Raising a lower bound with batches of operators: 6 electrons in 5 orbitals of propiolactone with its C3–H7 bond stretched to 1.50 Å

Propiolactone (C₃H₄O₂, SMILES O=C1CCO1, with its heavy atoms numbered from the left), with its C3–H7 bond stretched from 1.09 to 1.50 Å. Bond lengths in Å: C2–C3 1.52. We keep 6 electrons in 5 localized RHF/6-31G* orbitals, and freeze the other 32. Filled in the mean field: 1 = σ(C2–C3), 2 = p(O1), 3 = σ(C3–H7). Empty: 4 = σ*(C3–H7), 5 = σ*(C2–C3).

Let a_p and b_p remove an up and a down electron from orbital p, and E_pq = a_p†a_q + b_p†b_q. Then H = Σ h_pq E_pq + ½ Σ (pq|rs) (E_pq E_rs − δ_qr E_ps) is defined by these rounded integrals, with h_pq = h_qp and (pq|rs) = (qp|rs) = (rs|pq). Any others are set to zero. That can drop small repulsion integrals, apart from their mean field, which we add to h. With that and the rounding, this H is only a model of the active space. Energies are in millihartree.
h11 = −2859, h22 = −2229, h33 = −2212, h44 = −1768, h55 = −1886, h12 = −55, h13 = −93, h14 = −30, h15 = −7, h23 = 14, h24 = 4, h25 = −44, h34 = −246, h35 = 74, h45 = 57
(11|11) = 720, (11|22) = 307, (11|33) = 368, (11|44) = 384, (11|55) = 637, (22|22) = 728, (22|33) = 189, (22|44) = 188, (22|55) = 327, (33|33) = 556, (33|44) = 546, (33|55) = 370, (44|44) = 578, (44|55) = 389, (55|55) = 617
(12|12) = 6, (13|13) = 17, (14|14) = 17, (15|15) = 151, (25|25) = 22, (34|34) = 160, (35|35) = 17, (45|45) = 20
(11|12) = −11, (11|13) = 6, (11|14) = −4, (11|15) = 21, (11|23) = −3, (11|25) = 43, (11|34) = 107, (11|35) = −29, (11|45) = −10, (22|12) = 21, (22|13) = 2, (22|14) = −2, (22|15) = 57, (22|23) = −4, (22|24) = 3, (22|25) = −70, (22|34) = 22, (22|35) = −12, (22|45) = −7, (33|12) = −13, (33|13) = 21, (33|14) = 23, (33|15) = −70, (33|23) = −2, (33|24) = −4, (33|25) = 25, (33|34) = 2, (33|35) = −4, (33|45) = −6, (44|12) = −16, (44|13) = 16, (44|14) = 18, (44|15) = −84, (44|24) = −4, (44|25) = 27, (44|34) = −3, (44|35) = −2, (55|12) = −8, (55|13) = 3, (55|14) = −4, (55|15) = 15, (55|23) = −3, (55|25) = 38, (55|34) = 111, (55|35) = −21, (55|45) = −3
(12|15) = 19, (12|25) = −2, (12|34) = −8, (13|14) = 15, (13|15) = −12, (13|23) = −2, (13|24) = −2, (13|34) = 8, (13|35) = −11, (13|45) = −13, (14|15) = −8, (14|23) = −2, (14|24) = −3, (14|35) = −11, (14|45) = −16, (15|25) = −6, (15|34) = −40, (15|35) = −6, (15|45) = −6, (23|34) = −2, (23|35) = 2, (23|45) = 2, (24|35) = 2, (24|45) = 3, (25|34) = 12, (34|35) = −4, (34|45) = 4, (35|45) = 16

E₀ is the lowest energy of this finite-basis H for N↑ = 3 up and N↓ = 3 down electrons. Write u_p = a_p†a_p and d_p = b_p†b_p for the occupations. ⟨H⟩ is linear in the moments, the expectation values of normal-ordered products, which make up the reduced density matrices (RDMs). As H is real, we can take the state to be real, so that a product and its adjoint have the same moment. We also average every state over exchanging up and down, so that ⟨d1⟩ = ⟨u1⟩ and so on. Minimizing ⟨H⟩ over all values of the moments that meet a chosen set of necessary conditions is a semidefinite program, and gives a lower bound (the variational 2-RDM method, or bootstrap).

The N-representability conditions that we impose are:
- Sum rules: ⟨(N↑ − 3)X⟩ = ⟨(N↓ − 3)X⟩ = 0, where X is 1, a_p†a_q or b_p†b_q.
- Box bounds: a product of occupations has a moment between 0 and 1, and any other moment is within ±0.5.
- ⟨A†A⟩ ≥ 0 for each single operator A that is a product of one or two creators or annihilators.
- The square O†O has ⟨O†O⟩ ≥ 0 for every real combination O of the operators in a chosen basis, so that their moment matrix ⟨A†B⟩ is positive semidefinite. It has a block for each way of changing N↑ and N↓, up to exchanging them: a†a (with b†b and 1), a†b, aa, ba, a†a†, a†b†, a and a†. Complete blocks give the P (pair), Q (hole pair) and G (particle–hole) conditions.

This H is small enough to diagonalize, so we do that first. To make a trial state, we take the main kets of the exact lowest state, and optimize and round their amplitudes. This trial state, which we don't normalize, gives an upper bound. In its kets, pq creates the singlet pair a_p†b_q† + a_q†b_p†, and pp creates a_p†b_p†.
ψ = 100|11 22 33⟩ − 16|11 22 44⟩ − 8|22 33 55⟩ − |11 25 34⟩ − |11 33 55⟩ − |12 33 55⟩ − |13 22 45⟩ + |15 22 34⟩ + |22 44 55⟩
Its energy is U ≈ −9226.207, and its correlation energy, counted from its first ket, is 40. The orbitals hold 1.99, 2.00, 1.95, 0.05 and 0.01 electrons. By the gap we mean U minus the lower bound, and by a gain or loss a rise or fall of the lower bound. We also solve with complete blocks beforehand, and use that bound and E₀ to judge our progress and decide when to stop.

We start from 35 operators, and add 14 by a quick search that, after each solve, takes the candidate with the highest estimated gain per operator. That gives this basis:
Complete blocks: a†a†, a†b†
Block a†a: a1†a5, a4†a3, a4†a5, b3†b4, b4†b5, b5†b1
Block ba: b1a1, b3a3, b4a3, b5a3, b4a4, b1a5, b4a5, b5a5
The bound is then −9250.96.

For a large molecule, one solve for each operator is too slow, so here we add batches of up to 7. A candidate is an operator or small group that would give its block a negative eigenvalue at the minimizer, and its square is that of the lowest eigenvector. In each round we shortlist up to 80 candidates, by cheap estimates that use ψ. Choices are made before rounding, and ties or very near ties are broken arbitrarily. Gains, losses and computed bounds follow from the rounded gaps, so a very small gain or loss shows as zero. Moments, matrix entries, weights and other diagnostics are each rounded from unrounded values, so they can disagree in the last digits, or show as zero when small. Numbers are computed in floating point unless they are called proved. Proved bounds are rounded outwards, and the windows between them come from the printed numbers, as do percentages. By the minimizer we mean the optimal moments, taken near their analytic centre if they aren't unique.

If a square averages to −v at the minimizer, forcing it up to zero should raise the bound by about kv²/2, where k is its stiffness. A new operator often gains more than that, since it allows other squares too. One extra solve gives the stiffness of every square: 1/k = gᵀ(∇²Φ)⁻¹g, where g is the gradient of that average with respect to the independent moments, and Φ = −μ Σ log det is the interior-point solver's barrier, summed over the blocks and scalar inequalities, at the central path's point with μ = gap/200.

Candidates can overlap, if they push the minimizer the same way. With C_ij = g_iᵀ(∇²Φ)⁻¹g_j, the overlap of two is C_ij/√(C_ii C_jj), and a batch's joint estimate is the maximum of w·v − wᵀCw/2 over weights w ≥ 0. We fill batches in several ways: by violation per operator, by estimate per operator, by whatever adds most to the joint estimate per operator, and by estimate within each of the two most promising blocks, if that gives a full batch that is new. We then solve again for each batch and keep the best. The gains of single candidates and pairs are shown only for comparison, and the pairs are mostly those with the lowest and highest overlaps.

The dual solution is a certificate: it writes ⟨H⟩ as the bound plus nonnegative terms, such as weighted squares. A term's slack is its value in ψ, so the slacks add up to the gap and show where the bound, or ψ, falls short. In a tight certificate, an operator's square can therefore have a large weight only if the operator nearly annihilates ψ. A certificate's split into squares isn't unique, so squares that we quote in different places can come from different splits.

Round 1. The gap is 24.75.
Terms with most slack, taking at most one from each block: the square of a1†b3† + a3†b1† + 0.61 a1†b4† + 0.61 a4†b1† + … with weight 111 has 7; the square of a1†a4† + 0.81 a3†a5† − 0.32 a2†a4† − 0.23 a1†a3† + … with weight 68 has 2.2.
The off-diagonal moments that lower the minimizer's energy most, relative to ψ, are ⟨a1†b3†b4a5⟩ = 0.11 (0.02 in ψ; coefficient −160 in ⟨H⟩, counting every term with this moment), ⟨a1†b1†b5a5⟩ = −0.12 (−0.08 in ψ; coefficient 302 in ⟨H⟩), ⟨a3†b3†b4a4⟩ = −0.170 (−0.156 in ψ; coefficient 320 in ⟨H⟩) and ⟨d5a2†a5⟩ = −0.028 (0.000 in ψ; coefficient 152 in ⟨H⟩).
The candidates in any of the batches:
add | lowest eigenvector of the enlarged matrix | eigenvalue −v | eigenvector's square in ψ | k | kv²/2 | gain
a3†a4, b4†b3 | 0.7 a1†a5 − 0.7 a3†a4 − 0.2 b4†b3 + 0.2 b5†b1 + … | −0.064 | 0.013 | 4700 | 10 | 9.01
a5†a1 | b3†b4 + 0.2 a4†a3 + 0.1 b4†b5 − 0.1 a5†a1 + … | −0.012 | 0.0095 | 27000 | 1.9 | 3.23
a5†a4, b1†b4 | 0.8 b1†b4 − 0.6 a5†a4 − 0.2 b3†b4 + 0.05 b4†b5 + … | −0.038 | 0.010 | 1200 | 0.87 | 1.26
b1†b5 | 0.7 b3†b4 − 0.7 b1†b5 + 0.2 a4†a3 − 0.04 a1†a5 + … | −0.037 | 0.010 | 11000 | 7.5 | 4.50
b2†b5 | 0.7 b2†b5 + 0.7 b3†b4 + 0.2 a4†a3 + 0.1 b4†b5 + … | −0.013 | 0.0022 | 8200 | 0.69 | 1.28
d4 | 0.9 a1†a5 − 0.3 b3†b4 − 0.2 d4 + 0.1 b5†b1 + … | −0.00077 | 0.0034 | 140000 | 0.04 | 0.18
b5†b2 | 0.7 b3†b4 − 0.7 a1†a5 + 0.1 a4†a3 + 0.05 b5†b2 + … | −0.0022 | 0.0032 | 96000 | 0.23 | 0.57
b3a1 | 0.7 b4a5 + 0.5 b5a5 + 0.4 b5a3 − 0.1 b3a1 + … | −0.0066 | 0.0087 | 27000 | 0.59 | 0.60
b4a1, b5a4 | 0.7 b5a4 − 0.6 b4a1 + 0.3 b4a5 + 0.2 b4a3 + … | −0.042 | 0.010 | 1300 | 1.1 | 2.13
b5a2 | 0.7 b5a5 + 0.6 b5a2 + 0.4 b4a4 + 0.09 b3a3 + … | −0.022 | 0.0041 | 1100 | 0.27 | 0.61
b1a4 | 0.7 b4a5 − 0.7 b1a4 + 0.2 b5a5 − 0.1 b1a5 + … | −0.034 | 0.012 | 1300 | 0.75 | 0.97
b2a5 | 0.6 b5a5 + 0.6 b2a5 + 0.4 b4a4 + 0.3 b4a5 + … | −0.025 | 0.0039 | 1200 | 0.38 | 0.64
b3a5 | 0.7 b3a5 + 0.7 b5a3 + 0.2 b4a5 − 0.2 b1a5 + … | −0.014 | 0.0059 | 7300 | 0.72 | 0.94
Some pairs of them:
one | other | overlap | gain from both
a5†a1 | b3a5 | −0.40 | 4.90
a5†a4, b1†b4 | b4a1, b5a4 | 0.93 | 2.17
a5†a4, b1†b4 | b1a4 | 0.94 | 1.30
b3a1 | b2a5 | 0.02 | 1.28
The batches:
filled by | candidates | sum of estimates | joint estimate | gain
most violated | b1†b5; b1a4; a3†a4, b4†b3; b2a5; b5a2; b3a5 | 19.62 | 14 | 14.23
highest estimates | b1†b5; a3†a4, b4†b3; a5†a1; b1a4; b3a5; b2†b5 | 21.56 | 13 | 15.09
best joint estimate | b1†b5; b1a4; d4; b3a5; a3†a4, b4†b3; b5†b2 | 19.24 | 15 | 15.25
block a†a only | b1†b5; a3†a4, b4†b3; a5†a1; b2†b5; a5†a4, b1†b4 | 20.96 | 11 | 13.93
block ba only | b1a4; b3a5; b3a1; b4a1, b5a4; b2a5; b5a2 | 3.81 | 2.7 | 4.21
We keep a3†a4, b1†b5, b4†b3, d4, b5†b2, b1a4 and b3a5.

Round 2. The gap is 9.50.
Terms with most slack: the square of a1†b3† + a3†b1† − 0.66 a2†b2† − 0.46 a2†b5† + … with weight 51 has 2.2; the square of b1a5 − 0.8 b3a5 − 0.79 b4a5 + 0.67 b5a5 + … with weight 82 has 0.9.
The candidates in any of the batches:
add | eigenvector | −v | in ψ | k | kv²/2 | gain
a2†a5 | 0.8 a2†a5 − 0.5 d4 + 0.2 b3†b4 + 0.2 a3†a4 + … | −0.018 | 0.0062 | 2200 | 0.36 | 0.92
a5†a1 | 0.7 a1†a5 + 0.7 b1†b5 − 0.2 b3†b4 + 0.07 a5†a1 + … | −0.0012 | 0.0012 | 290000 | 0.21 | 0.49
b2†b1 | 0.6 a1†a5 − 0.6 b2†b1 − 0.3 b4†b5 − 0.2 a4†a5 + … | −0.0025 | 0.0017 | 95000 | 0.30 | 0.62
b2†b5 | 0.7 b2†b5 + 0.5 a3†a4 + 0.4 b3†b4 + 0.2 b4†b5 + … | −0.0053 | 0.0013 | 5500 | 0.08 | 0.40
a1†b1, a3†b3 | 0.7 a1†b1 + 0.7 a3†b3 | −0.0060 | 0.00034 | 61000 | 1.1 | 0.84
a2†b5, a5†b5 | 0.7 a2†b5 − 0.7 a5†b5 | −0.026 | 0.0005 | 1200 | 0.41 | 0.52
b3a1 | 0.8 b5a5 + 0.5 b4a5 − 0.3 b1a4 − 0.05 b3a1 + … | −0.0021 | 0.0044 | 87000 | 0.19 | 0.25
b4a2 | 0.7 b4a5 − 0.5 b4a2 + 0.4 b4a4 − 0.2 b1a4 + … | −0.015 | 0.0091 | 1900 | 0.21 | 0.46
b5a2 | 0.7 b5a5 + 0.7 b5a2 + 0.3 b4a4 + 0.06 b1a1 + … | −0.026 | 0.0035 | 1300 | 0.44 | 0.65
b1a3 | 0.7 b4a5 + 0.5 b5a5 − 0.4 b1a4 − 0.08 b1a3 + … | −0.0056 | 0.0092 | 42000 | 0.66 | 0.67
b2a4 | 0.7 b4a5 + 0.5 b2a4 − 0.4 b4a4 − 0.3 b1a4 + … | −0.015 | 0.010 | 1100 | 0.12 | 0.29
b5a4 | 0.6 b4a5 + 0.6 b5a4 + 0.4 b4a3 + 0.3 b3a5 + … | −0.0071 | 0.0037 | 10000 | 0.25 | 0.51
b2a5 | 0.7 b2a5 + 0.6 b5a5 + 0.3 b4a4 + 0.2 b4a5 + … | −0.028 | 0.0036 | 1400 | 0.55 | 0.75
Some pairs of them:
one | other | overlap | gain from both
a2†a5 | a2†b5, a5†b5 | 0.92 | 0.98
a2†a5 | b2a4 | −0.27 | 1.26
a1†b1, a3†b3 | b1a3 | 0.27 | 1.20
b5a2 | b2a5 | 0.93 | 0.81
The batches:
filled by | candidates | sum of estimates | joint estimate | gain
most violated | b2a5; b5a2; a2†a5; b4a2; b2a4; a2†b5, a5†b5 | 2.09 | 0.79 | 1.57
highest estimates | b1a3; a1†b1, a3†b3; b2a5; b5a2; a2†a5; b2†b1 | 3.41 | 2.0 | 2.63
best joint estimate | b1a3; b2a5; a1†b1, a3†b3; a5†a1; b5a4; b2†b5 | 2.85 | 2.7 | 3.45
block ba only | b1a3; b2a5; b5a2; b5a4; b4a2; b3a1; b2a4 | 2.42 | 1.5 | 2.53
We keep a5†a1, b2†b5, a1†b1, a3†b3, b1a3, b5a4 and b2a5. To see why b1†b5 and a5†a1 go together, note that b1†b5|22 33 55⟩ = a5†a1|11 22 33⟩. These kets have amplitudes −8 and 100 in ψ, so they cancel in b1†b5 + 0.08 a5†a1. Its square averages to 0.00059 in ψ, against 0.0069 for b1†b5 alone. The new certificate has a5†a1 in the square of a1†a5 + 0.69 b1†b5 − 0.1 a3†a4 + 0.06 a5†a1 + …, with weight 469.

Round 3. The gap is 6.05.
Terms with most slack: the square of a1†b3† + a3†b1† + 0.72 a1†b1† + 0.32 a1†b4† + … with weight 68 has 1.4; the square of b4a5 + 0.91 b3a5 − 0.64 b1a5 − 0.48 b1a4 + … with weight 57 has 0.8; the square of a1†a5 − 0.46 a3†a4 − 0.45 b3†b4 + 0.28 b1†b5 + … with weight 531 has 0.41.
The candidates in any of the batches:
add | eigenvector | −v | in ψ | k | kv²/2 | gain
a2†a4, b5†b4 | 0.8 a2†a4 + 0.5 b5†b4 − 0.1 a4†a5 − 0.06 a1†a5 + … | −0.017 | 0.0076 | 1100 | 0.16 | 0.20
u3, u5, d1 | 0.5 u5 − 0.5 d4 − 0.5 u3 + 0.5 d1 + … | −0.0084 | 0.00041 | 20000 | 0.71 | 0.69
a5†a2 | 0.6 b2†b5 + 0.5 b3†b4 + 0.4 a3†a4 + 0.03 a5†a2 + … | −0.00057 | 0.00043 | 380000 | 0.06 | 0.18
a5†a4, b2†b4 | 0.8 b2†b4 + 0.5 a5†a4 − 0.1 b4†b5 − 0.1 b2†b5 + … | −0.017 | 0.0076 | 1100 | 0.16 | 0.21
a1†b2 | 0.7 a1†b1 + 0.7 a3†b3 − 0.2 a1†b2 | −0.00041 | 0.00036 | 340000 | 0.03 | 0.05
a2†b1 | 0.7 a3†b3 − 0.7 a2†b1 + … | −0.00051 | 0.00044 | 77000 | 0.01 | 0.02
a2†b2 | 0.6 a3†b3 + 0.6 a1†b1 + 0.5 a2†b2 | −0.00044 | 0.00028 | 220000 | 0.02 | 0.06
a2†b5, a4†b4 | 0.7 a2†b5 − 0.7 a4†b4 + … | −0.026 | 0.0005 | 880 | 0.30 | 0.21
a4†b5, a5†b4 | 0.9 a4†b5 + 0.3 a5†b4 + 0.1 a3†b3 + 0.1 a1†b1 | −0.0015 | 0.0078 | 39000 | 0.04 | 0.10
b3a1 | 0.7 b4a5 + 0.5 b5a4 + 0.4 b5a5 − 0.06 b3a1 + … | −0.0026 | 0.0069 | 36000 | 0.12 | 0.21
b2a2 | 0.9 b5a5 + 0.2 b1a5 + 0.2 b2a5 + 0.021 b2a2 + … | −0.00043 | 0.0021 | 570000 | 0.05 | 0.10
b4a2 | 0.8 b5a4 + 0.6 b4a2 − 0.2 b5a5 + 0.06 b4a3 + … | −0.011 | 0.0089 | 970 | 0.06 | 0.09
b2a4 | 0.8 b4a5 + 0.5 b2a4 − 0.2 b1a4 − 0.1 b5a5 + … | −0.015 | 0.011 | 1200 | 0.14 | 0.21
Some pairs of them:
one | other | overlap | gain from both
a2†a4, b5†b4 | a2†b5, a4†b4 | 0.99 | 0.23
a5†a2 | a5†a4, b2†b4 | −0.18 | 0.43
a5†a4, b2†b4 | b4a2 | 0.98 | 0.21
a5†a4, b2†b4 | b2a4 | 0.99 | 0.23
The batches:
filled by | candidates | sum of estimates | joint estimate | gain
most violated | b2a4; a2†b5, a4†b4; b4a2; a5†a4, b2†b4; b3a1 | 0.78 | 0.42 | 0.45
highest estimates | u3, u5, d1; a2†b5, a4†b4; b2a4; b3a1 | 1.27 | 1.1 | 1.00
best joint estimate | u3, u5, d1; a2†b5, a4†b4; a5†a2; b2a2 | 1.12 | 1.2 | 1.13
block a†a only | u3, u5, d1; a5†a4, b2†b4; a2†a4, b5†b4 | 1.03 | 0.92 | 0.85
block a†b only | a2†b5, a4†b4; a1†b2; a4†b5, a5†b4; a2†b2; a2†b1 | 0.40 | 0.40 | 0.41
We keep u3, a5†a2, u5, d1, a2†b5, a4†b4 and b2a2. Note that u3|11 22 33⟩ = d1|11 22 33⟩. So this ket of ψ is annihilated by u3 − d1. Its square averages to 0.031 in ψ, against 1.0 for u3 alone. The new certificate has d1 in the square of a3†a4 + 0.84 b3†b4 + 0.66 a1†a5 − 0.41 u3 + 0.4 d1 + 0.14 b4†b3 + …, with weight 210, and its cross terms with d1 supply 167 of the coefficient 368 of ⟨u1a3†a4⟩ in ⟨H⟩.

Round 4. The gap is 4.92.
The candidates in any of the batches:
add | eigenvector | −v | in ψ | k | kv²/2 | gain
a5†a3 | 0.9 b1†b5 + 0.3 b2†b5 + 0.2 a1†a5 − 0.018 a5†a3 + … | −0.00028 | 0.00048 | 840000 | 0.03 | 0.11
a5†a4 | 0.8 b2†b5 − 0.4 a5†a4 + 0.3 b4†b5 − 0.1 b3†b4 + … | −0.0051 | 0.0055 | 640 | 0.01 | 0.03
b2†b4 | 0.7 b2†b4 + 0.5 a1†a5 − 0.3 b3†b4 + 0.3 b1†b5 + … | −0.00088 | 0.00034 | 20000 | 0.01 | 0.00
b5†b3 | 0.9 a1†a5 + 0.2 b1†b5 + 0.2 b3†b4 − 0.017 b5†b3 + … | −0.00025 | 0.00046 | 990000 | 0.03 | 0.10
a1†b2 | 0.8 a1†b1 + 0.6 a3†b3 − 0.2 a1†b2 − 0.1 a4†b4 + … | −0.00024 | 0.00036 | 630000 | 0.02 | 0.03
a1†b5, a3†b4, a4†b3, a5†b1 | 0.7 a1†b5 − 0.6 a3†b4 + 0.2 a4†b4 + 0.1 a4†b3 + … | −0.020 | 0.0030 | 3500 | 0.70 | 0.65
a1†b5, a4†b3, a5†b1 | 0.8 a1†b5 + 0.6 a4†b4 + 0.2 a3†b3 − 0.07 a2†b5 + … | −0.0093 | 0.0021 | 16000 | 0.69 | 0.62
a2†b1 | 0.7 a3†b3 − 0.7 a2†b1 + 0.08 a4†b4 − 0.03 a1†b1 + … | −0.00051 | 0.00038 | 85000 | 0.01 | 0.01
a2†b2 | 0.7 a3†b3 + 0.6 a2†b2 + 0.5 a1†b1 + 0.08 a4†b4 + … | −0.00028 | 0.00025 | 280000 | 0.01 | 0.05
a5†b4 | 0.9 a2†b5 + 0.4 a5†b4 − 0.1 a4†b4 + 0.04 a1†b1 + … | −0.0041 | 0.0043 | 600 | 0.01 | 0.01
a5†b5 | 0.7 a5†b5 − 0.4 a3†b3 + 0.4 a4†b4 − 0.3 a2†b5 + … | −0.00075 | 0.00057 | 24000 | 0.01 | 0.01
b2a1 | 0.7 b5a5 + 0.6 b4a4 + 0.1 b3a3 − 0.014 b2a1 + … | −0.00021 | 0.0011 | 840000 | 0.02 | 0.04
b3a1 | 0.6 b4a5 + 0.4 b5a4 + 0.4 b5a5 − 0.05 b3a1 + … | −0.0016 | 0.0051 | 90000 | 0.12 | 0.18
b4a1 | 0.7 b4a3 + 0.4 b5a4 − 0.4 b3a5 − 0.3 b4a1 + … | −0.00088 | 0.0038 | 23000 | 0.01 | 0.02
b1a2 | 0.7 b5a5 + 0.6 b4a4 + 0.1 b3a3 − 0.014 b1a2 + … | −0.00021 | 0.0012 | 940000 | 0.02 | 0.04
b4a2 | 0.9 b5a5 − 0.3 b4a2 + 0.09 b3a5 + 0.08 b1a1 + … | −0.0033 | 0.0035 | 930 | 0.01 | 0.02
b2a4 | 0.9 b5a5 − 0.3 b2a4 + 0.1 b5a3 + 0.08 b1a1 + … | −0.0033 | 0.0034 | 940 | 0.01 | 0.02
b3a4 | 0.7 b3a4 + 0.6 b4a5 − 0.3 b1a4 − 0.2 b5a3 + … | −0.0019 | 0.0043 | 21000 | 0.04 | 0.05
Some pairs of them:
one | other | overlap | gain from both
a5†b4 | b4a2 | 1.00 | 0.02
a5†b5 | b3a1 | −0.32 | 0.28
a5†b5 | b4a2 | 0.02 | 0.03
b4a2 | b2a4 | 1.00 | 0.02
The batches:
filled by | candidates | sum of estimates | joint estimate | gain
most violated | a5†a4; a1†b5, a3†b4, a4†b3, a5†b1; a5†b4; b4a2 | 0.73 | 0.69 | 0.69
highest estimates | a1†b5, a4†b3, a5†b1; b3a1; b3a4; a5†a3; b5†b3 | 0.91 | 0.80 | 0.88
best joint estimate | a1†b5, a4†b3, a5†b1; b3a1; a1†b2; b2†b4; a5†a3 | 0.87 | 0.83 | 0.89
block a†b only | a1†b5, a4†b3, a5†b1; a1†b2; a2†b1; a2†b2; a5†b5 | 0.74 | 0.74 | 0.73
block ba only | b3a1; b3a4; b1a2; b2a1; b4a1; b2a4; b4a2 | 0.23 | 0.15 | 0.32
We keep a5†a3, b2†b4, a1†b2, a1†b5, a4†b3, a5†b1 and b3a1.

Round 5. The gap is 4.03.
Slack in each block or other part of the certificate, leaving out any that rounds to zero: a†a 0.42, a†b 0.24, ba 1.05, a†a† 0.87, a†b† 1.45.
Terms with most slack: the square of a3†a4† + 0.87 a1†a4† − 0.86 a1†a5† − 0.42 a3†a5† + … with weight 103 has 0.6; the square of b1a5 − b3a5 − 0.52 b5a4 − 0.52 b4a5 + … with weight 51 has 0.6; the square of a1†b1† + 0.42 a1†b3† + 0.42 a3†b1† + 0.22 a3†b3† + … with weight 209 has 0.6.
Off the diagonal, the energy is lowered most by ⟨a1†b3†b4a5⟩ = 0.033 (0.020 in ψ; coefficient −160 in ⟨H⟩), ⟨a1†b1†b5a5⟩ = −0.084 (−0.079 in ψ; coefficient 302 in ⟨H⟩) and ⟨a1†b3†b5a4⟩ = 0.037 (0.010 in ψ; coefficient −44 in ⟨H⟩).
The candidates in any of the batches:
add | eigenvector | −v | in ψ | k | kv²/2 | gain
u1 | 0.5 u1 − 0.5 d4 − 0.5 u3 + 0.4 u5 + … | −0.00037 | 0.00057 | 270000 | 0.02 | 0.07
a1†a4 | 0.8 a1†a5 + 0.2 b3†b4 − 0.2 a3†a4 − 0.2 a1†a4 + … | −0.00023 | 0.00037 | 470000 | 0.01 | 0.08
a3†a1, b3†b1 | 0.6 b4†b5 + 0.6 a4†a5 − 0.4 a3†a1 − 0.4 b3†b1 + … | −0.0065 | 0.0061 | 12000 | 0.25 | 0.20
a5†a4 | 0.9 b2†b5 − 0.3 a5†a4 + 0.3 b4†b5 + 0.2 b1†b5 + … | −0.0027 | 0.0036 | 830 | <0.01 | 0.02
d3 | 0.5 d3 − 0.4 u5 − 0.4 d1 + 0.4 d4 + … | −0.00030 | 0.00042 | 270000 | 0.01 | 0.05
b3†b5 | 0.9 b1†b5 − 0.3 b3†b5 − 0.2 b3†b4 − 0.2 b2†b4 + … | −0.00032 | 0.00076 | 210000 | 0.01 | 0.05
b4†b1 | 0.7 a1†a5 + 0.4 a3†a4 + 0.3 b1†b5 − 0.013 b4†b1 + … | −0.00014 | 0.00037 | 1700000 | 0.02 | 0.05
a1†b4 | a1†b5 − 0.2 a1†b4 + 0.2 a4†b4 − 0.08 a5†b1 + … | −0.00019 | 0.00087 | 570000 | 0.01 | 0.03
a2†b1 | 0.7 a2†b1 − 0.6 a3†b3 − 0.2 a1†b1 + 0.2 a1†b2 + … | −0.00060 | 0.00038 | 99000 | 0.02 | 0.02
a3†b4 | 0.7 a3†b4 + 0.6 a2†b5 − 0.2 a1†b5 − 0.1 a4†b3 + … | −0.0014 | 0.00076 | 9100 | 0.01 | 0.02
a4†b1 | a1†b5 + 0.2 a4†b4 − 0.2 a1†b1 + 0.013 a4†b1 + … | −0.00017 | 0.0011 | 880000 | 0.01 | 0.03
a5†b2 | 0.7 a2†b5 − 0.6 a1†b5 − 0.3 a4†b4 − 0.016 a5†b2 + … | −0.00024 | 0.00079 | 230000 | 0.01 | 0.02
a5†b3 | a1†b5 + 0.1 a3†b3 + 0.09 a4†b4 + 0.011 a5†b3 + … | −0.00012 | 0.0010 | 1300000 | 0.01 | 0.02
a5†b4 | 0.9 a2†b5 + 0.3 a5†b4 + 0.2 a1†b5 − 0.1 a4†b4 + … | −0.0021 | 0.0023 | 970 | <0.01 | 0.01
a5†b5 | 0.7 a3†b3 − 0.7 a5†b5 + 0.2 a1†b1 + 0.1 a2†b5 + … | −0.0011 | 0.00062 | 17000 | 0.01 | 0.02
b2a1 | 0.7 b4a4 + 0.7 b5a5 + 0.1 b3a3 − 0.015 b2a1 + … | −0.00022 | 0.0011 | 1000000 | 0.02 | 0.04
b1a2 | 0.7 b4a4 + 0.7 b5a5 + 0.1 b3a3 − 0.015 b1a2 + … | −0.00022 | 0.0011 | 1000000 | 0.02 | 0.04
b4a2 | b5a5 − 0.2 b4a2 − 0.1 b5a3 + 0.08 b1a1 + … | −0.0017 | 0.0025 | 1400 | <0.01 | 0.00
b2a4 | b5a5 − 0.2 b2a4 − 0.1 b3a5 + 0.08 b1a1 + … | −0.0017 | 0.0026 | 1400 | <0.01 | 0.01
Some pairs of them:
one | other | overlap | gain from both
a3†a1, b3†b1 | a3†b4 | −0.19 | 0.41
a5†a4 | b4†b1 | 0.05 | 0.08
a5†b4 | b4a2 | 1.00 | 0.01
b4a2 | b2a4 | 1.00 | 0.01
The batches:
filled by | candidates | sum of estimates | joint estimate | gain
most violated | a3†a1, b3†b1; a5†a4; a5†b4; b4a2; b2a4; a3†b4 | 0.26 | 0.29 | 0.53
highest estimates | a3†a1, b3†b1; b2a1; b1a2; u1; a2†b1; b4†b1 | 0.35 | 0.31 | 0.42
best joint estimate | a3†a1, b3†b1; a1†a4; a3†b4; b2a1; a4†b1; a5†b5 | 0.31 | 0.38 | 0.87
block a†a only | a3†a1, b3†b1; u1; b4†b1; d3; a1†a4; b3†b5 | 0.32 | 0.32 | 0.61
block a†b only | a2†b1; a4†b1; a1†b4; a5†b5; a3†b4; a5†b3; a5†b2 | 0.08 | 0.05 | 0.21
We keep a1†a4, a3†a1, b3†b1, a3†b4, a4†b1, a5†b5 and b2a1. Since a3†a1 puts an electron into the nearly full σ(C3–H7), it nearly annihilates ψ, and its square averages to only 0.025 there. The new certificate has a3†a1 in the square of b4†b5 + 0.99 a4†a5 − 0.5 b3†b1 − 0.5 a3†a1 + …, with weight 60, and its cross terms with a3†a1 supply 30 of the coefficient 34 of ⟨a1†b3†b1a3⟩ in ⟨H⟩.

Round 6. The gap is 3.16.
The candidates in any of the batches:
add | eigenvector | −v | in ψ | k | kv²/2 | gain
a1†a3, a5†a4, b1†b3, b5†b4 | 0.4 b1†b3 + 0.4 a1†a3 + 0.4 a4†a5 + 0.4 b4†b5 + … | −0.0042 | 0.0058 | 45000 | 0.40 | 0.47
a3†a2 | 0.6 a4†a5 + 0.6 b4†b5 − 0.3 a3†a1 + 0.1 a3†a2 + … | −0.00028 | 0.0054 | 660000 | 0.03 | 0.04
a3†a5 | 0.8 b3†b4 − 0.4 a3†a5 + 0.3 a1†a5 + 0.2 b2†b5 + … | −0.00052 | 0.00039 | 79000 | 0.01 | 0.04
b3†b2 | 0.6 b4†b5 + 0.6 a4†a5 − 0.3 b3†b1 + 0.1 b3†b2 + … | −0.00029 | 0.0054 | 650000 | 0.03 | 0.05
b3†b5 | 0.7 a3†a4 − 0.5 b3†b5 + 0.4 b1†b5 − 0.2 b2†b5 + … | −0.00071 | 0.00062 | 78000 | 0.02 | 0.06
a1†b4 | 0.7 a1†b5 + 0.4 a3†b4 − 0.4 a1†b4 + 0.3 a4†b4 + … | −0.00043 | 0.00060 | 150000 | 0.01 | 0.04
a2†b1 | 0.7 a2†b1 − 0.6 a3†b3 + 0.2 a1†b2 + 0.1 a5†b5 + … | −0.00029 | 0.00045 | 140000 | 0.01 | 0.02
a2†b2 | 0.6 a3†b3 + 0.6 a2†b2 + 0.6 a1†b1 − 0.1 a4†b4 + … | −0.00010 | 0.00035 | 450000 | <0.01 | 0.02
a2†b4 | 0.6 a2†b4 + 0.5 a4†b4 + 0.4 a3†b4 + 0.3 a5†b5 + … | −0.00026 | 0.00040 | 48000 | <0.01 | 0.01
a3†b5 | 0.7 a3†b4 + 0.5 a1†b5 + 0.4 a3†b5 + 0.2 a3†b3 + … | −0.00026 | 0.00050 | 110000 | <0.01 | 0.01
a4†b5 | 0.8 a3†b3 − 0.4 a5†b5 + 0.3 a3†b4 + 0.2 a4†b5 + … | −0.00025 | 0.00078 | 96000 | <0.01 | 0.02
a5†b2 | 0.6 a3†b4 + 0.5 a2†b5 − 0.5 a1†b5 − 0.018 a5†b2 + … | −0.00025 | 0.00040 | 120000 | <0.01 | 0.02
b1a2 | 0.8 b5a5 + 0.6 b4a4 + 0.1 b3a3 − 0.011 b1a2 + … | −0.00012 | 0.00091 | 2100000 | 0.02 | 0.03
Some pairs of them:
one | other | overlap | gain from both
a1†a3, a5†a4, b1†b3, b5†b4 | b3†b2 | 0.16 | 0.50
a3†a2 | b3†b2 | 0.99 | 0.08
a3†a5 | b3†b5 | 0.88 | 0.06
a1†b4 | a5†b2 | −0.22 | 0.06
The batches:
filled by | candidates | sum of estimates | joint estimate | gain
most violated | a1†a3, a5†a4, b1†b3, b5†b4; b3†b5; a3†a5; a1†b4 | 0.44 | 0.45 | 0.55
highest estimates | a1†a3, a5†a4, b1†b3, b5†b4; b3†b2; a3†a2; b3†b5 | 0.48 | 0.43 | 0.56
best joint estimate | a1†a3, a5†a4, b1†b3, b5†b4; b1a2; a1†b4; a5†b2 | 0.43 | 0.50 | 0.56
block a†b only | a1†b4; a2†b1; a5†b2; a3†b5; a4†b5; a2†b2; a2†b4 | 0.02 | 0.03 | 0.11
We keep a1†a3, a5†a4, b1†b3, b5†b4, a1†b4, a5†b2 and b1a2. Since a5†a4 takes an electron from the nearly empty σ*(C3–H7), it nearly annihilates ψ, and its square averages to only 0.025 there.

Round 7. The gap is 2.597.
Terms with most slack: the square of b1†b5 + 0.81 b1†b3 + 0.79 a4†a5 + 0.76 b4†b5 + … with weight 51 has 0.9; the square of a3†b4† + a4†b3† − 0.9 a1†b5† − 0.9 a5†b1† + … with weight 36 has 0.21; the square of a3†a4† − 0.8 a1†a5† − 0.2 a2†a4† + 0.11 a1†a4† + … with weight 452 has 0.18.
The candidates in any of the batches:
add | eigenvector | −v | in ψ | k | kv²/2 | gain
u1 | 0.4 u1 + 0.4 u5 − 0.4 d4 − 0.4 u3 + … | −0.00040 | 0.0010 | 300000 | 0.024 | 0.141
a2†a3 | 0.7 a2†a3 − 0.3 b1†b3 − 0.3 a4†a5 − 0.3 b4†b5 + … | −0.00042 | 0.0030 | 240000 | 0.021 | 0.036
a3†a2 | 0.4 a4†a5 + 0.4 b4†b5 + 0.4 b1†b3 + 0.09 a3†a2 + … | −0.00019 | 0.0047 | 1100000 | 0.020 | 0.030
u4 | 0.5 b2†b4 − 0.5 u4 + 0.4 u5 − 0.4 u3 + … | −0.00062 | 0.00064 | 54000 | 0.010 | 0.155
b2†b3 | 0.7 b2†b3 − 0.3 a1†a3 − 0.3 b4†b5 − 0.3 a4†a5 + … | −0.00045 | 0.0030 | 160000 | 0.016 | 0.036
b3†b2 | 0.4 a4†a5 + 0.4 b4†b5 + 0.4 b1†b3 + 0.08 b3†b2 + … | −0.00017 | 0.0047 | 1200000 | 0.017 | 0.029
d3 | 0.4 u5 + 0.4 d1 − 0.4 d4 − 0.4 d3 + … | −0.00028 | 0.0012 | 790000 | 0.031 | 0.096
b3†b5 | 0.6 b1†b5 + 0.4 a3†a4 − 0.4 b3†b5 − 0.4 a1†a5 + … | −0.00034 | 0.00064 | 170000 | 0.010 | 0.024
b4†b1 | 0.7 a1†a5 + 0.4 a3†a4 + 0.4 b3†b4 − 0.01 b4†b1 + … | −0.000088 | 0.00026 | 2600000 | 0.010 | 0.031
d5 | 0.5 d5 + 0.4 a3†a4 − 0.3 d4 − 0.3 u3 + … | −0.00034 | 0.0012 | 380000 | 0.022 | 0.075
a2†b4 | 0.7 a2†b4 + 0.6 a4†b4 + 0.4 a5†b5 + 0.2 a3†b4 + … | −0.00040 | 0.00026 | 30000 | 0.002 | 0.006
b4a1 | 0.5 b4a4 − 0.5 b4a5 − 0.5 b4a3 + 0.05 b4a1 + … | −0.000055 | 0.00055 | 570000 | 0.001 | 0.008
b5a1 | 0.6 b1a5 − 0.5 b4a5 − 0.4 b5a1 − 0.3 b5a4 + … | −0.000045 | 0.00067 | 490000 | <0.001 | 0.003
b3a2, b2a3 | 0.7 b4a5 + 0.7 b5a4 − 0.2 b1a5 + 0.2 b5a5 + … | −0.00050 | 0.0010 | 130000 | 0.016 | 0.045
b4a2 | 0.9 b4a4 − 0.4 b4a3 − 0.2 b4a5 − 0.024 b4a2 + … | −0.000015 | 0.00033 | 2200000 | <0.001 | 0.003
b2a4 | 0.5 b4a4 − 0.5 b4a5 − 0.4 b5a4 − 0.024 b2a4 + … | −0.000015 | 0.00057 | 590000 | <0.001 | 0.002
b3a4 | 0.6 b4a4 − 0.5 b3a4 − 0.3 b4a5 − 0.3 b5a4 + … | −0.000077 | 0.00066 | 480000 | 0.001 | 0.009
Some pairs of them:
one | other | overlap | gain from both
a3†a2 | b3†b2 | 0.96 | 0.056
b3†b2 | a2†b4 | 0.03 | 0.033
d3 | b3†b5 | −0.25 | 0.166
b4a1 | b2a4 | 0.86 | 0.010
The batches:
filled by | candidates | sum of estimates | joint estimate | gain
most violated | u4; b2†b3; a2†a3; u1; a2†b4; b3†b5; d5 | 0.105 | 0.077 | 0.471
highest estimates | d3; u1; d5; a2†a3; a3†a2; b3†b2; b2†b3 | 0.151 | 0.069 | 0.350
best joint estimate | d3; a2†a3; b3†b5; b4†b1; u1; b3a2, b2a3 | 0.112 | 0.10 | 0.485
block ba only | b3a2, b2a3; b3a4; b4a1; b5a1; b4a2; b2a4 | 0.018 | 0.016 | 0.061
We keep u1, a2†a3, d3, b3†b5, b4†b1, b3a2 and b2a3. Note that d3|11 22 33⟩ = u1|11 22 33⟩. So this ket of ψ is annihilated by d3 − u1. Its square averages to 0.031 in ψ, against 1.0 for d3 alone. The new certificate has u1 in the square of d4 − 0.99 u5 − 0.84 u1 + 0.73 d3 + …, with weight 213.

With 49 operators added, the bound is −9228.319 and the gap is 2.112. We stop here, because little is left to gain in this way.

To judge what completing one block would gain, we can add up kv²/2 over the negative eigenvectors that it would have at the last minimizer:
block | lowest eigenvalue | Σ kv²/2 | gain
a†a | −0.00085 | 0.056 | 0.207
a†b | −0.00044 | 0.017 | 0.046
aa | 0.0001 | 0 | 0.000
ba | −0.000039 | <0.001 | 0.003
Completing every block, which gives all of P, Q and G, would leave a gap of 1.856. Adding the T1 and T2 conditions as well, ⟨O†O + OO†⟩ ≥ 0 for every cubic O, would leave 0.790.

Call an orbital full if it holds over 1.5 electrons in ψ, empty if under 0.5, and otherwise half-full. This is what the bound loses when a whole class of operators is taken out of the basis, leaving aside the constant and any linear operators:
takes electrons from | puts them into | operators | loss
full | full | 12 | 1.77
empty | full | 12 | 30.0
full | empty | 12 | 29.8
empty | empty | 8 | 2.06
full, full | – | 9 | 1.06
empty, full | – | 6 | 0.229
empty, empty | – | 4 | 1.08
– | full, full | 12 | 152.9
– | empty, full | 18 | 118.4
– | empty, empty | 5 | 1.58

The sum-of-squares certificate for the conditions that we chose, rounded to rational numbers and verified in exact arithmetic, proves E₀ ≥ −9228.320. These are some of its main squares:
weight | operator | slack
578 | a1†a5 + 0.52 b1†b5 − 0.23 a3†a4 − 0.19 b2†b5 + … | 0.13
406 | a1†b5 − 0.28 a5†b5 − 0.27 a1†b1 − 0.15 a1†b4 + … | 0.06
345 | a3†a4 + 0.48 b3†b4 + 0.28 u5 − 0.27 d4 + … | 0.15
193 | u5 − d4 + 0.83 u1 − 0.72 d3 + … | 0.95
170 | a3†b4 − 0.29 a1†b1 − 0.21 a5†b5 + 0.21 a4†b4 + … | 0.03
114 | b3†b4 − 0.32 b2†b4 − 0.32 b3†b5 + 0.16 a4†a3 + … | 0.03
Note that b3†b4|11 22 44⟩ = a4†a3|11 22 33⟩. These kets have amplitudes −16 and 100 in ψ, so they cancel in b3†b4 + 0.16 a4†a3. Its square averages to 0.00071 in ψ, against 0.026 for b3†b4 alone.

With the trial state, we have proved −9228.320 ≤ E₀ ≤ −9226.206, a window of 2.114, or 5.3% of ψ's correlation energy. Our earlier diagonalization gave E₀ ≈ −9226.995, so the lower bound is off by 1.325 and the upper by 0.789.